Elementary eigenfunctions of N⁶⁺ beside an antiproton at E = −2

An electron in ℝ³ has H = −½Δ − 7/r_A + 1/r_B in atomic units, with A and B fixed R apart. In ξ = (r_A+r_B)/R and η = (r_B−r_A)/R, some eigenfunctions are an exponential times a polynomial. At which distances does that happen for axial angular momentum 1 and energy −2? Which levels are these, and what bounds follow at other R?

Bounds are rounded outwards (lower ones down, upper ones up). Slacks come from the printed bounds.

Put p = R and ψ = (x+iy)f(ξ)g(η), with AB along z. Then 2r_Ar_B(H + 2) acts on fg as X + Y, where
X = −(ξ²−1)∂² − 4ξ∂ + p²(ξ²−1) − 6pξ and Y = −(1−η²)∂² + 4η∂ + p²(1−η²) − 8pη,
the last coefficients being R times the charges' sum 6 and difference 8. A solution needs Xf = αf and Yg = −αg. With s = ξ − 1, X acts as follows on the powers of s that multiply e^(−ps):
1 → −2p − 2ps,
s → −4 + (2p − 4)s.
So it keeps polynomials of degree 1. In w = −η − 1, −Y has the same form, and keeps those of degree 2:
1 → −4p − 4pw,
w → −4 − 4w − 2pw²,
w² → −12w + (4p − 10)w².

The leading minors of α minus the first tridiagonal matrix are
α + 2p,
α² + 4α − 4p².
The leading minors of α minus the second tridiagonal matrix are
α + 4p,
α² + 4pα + 4α,
α³ + 14α² − 16p²α + 40α − 96p².
Eliminating α, the two determinants share a root, for p ≠ 0, exactly when 9p² − 7 = 0. That has one positive root. The zeros of f on ξ > 1 and of g on |η| < 1 then say which level it is, by Sturm's theorem, and it is named after its united-atom limit.

p ≈ 0.8819, R₀ in [0.88191, 0.88192], α ≈ −4.67: f ≈ (ξ+0.38)e^(−pξ) has no node and g ≈ (η+3.48)(η−0.45)e^(pη) has one node, so this is 3dπ.

By the virial theorem the product RE falls along a level as R grows. So (−2)R₀/R is a lower bound at every R < R₀, and an upper bound at every R > R₀. Here it is beside enclosures from long Laguerre and Legendre series with proved tails, the slack being its distance from their nearer end:
level | R | bound | enclosure | slack/(−E)
3dπ | 0.8 | E ≥ −2.205 | [−1.995, −1.994] | 11%
3dπ | 0.9 | E ≤ −1.959 | [−2.002, −2.001] | 2.1%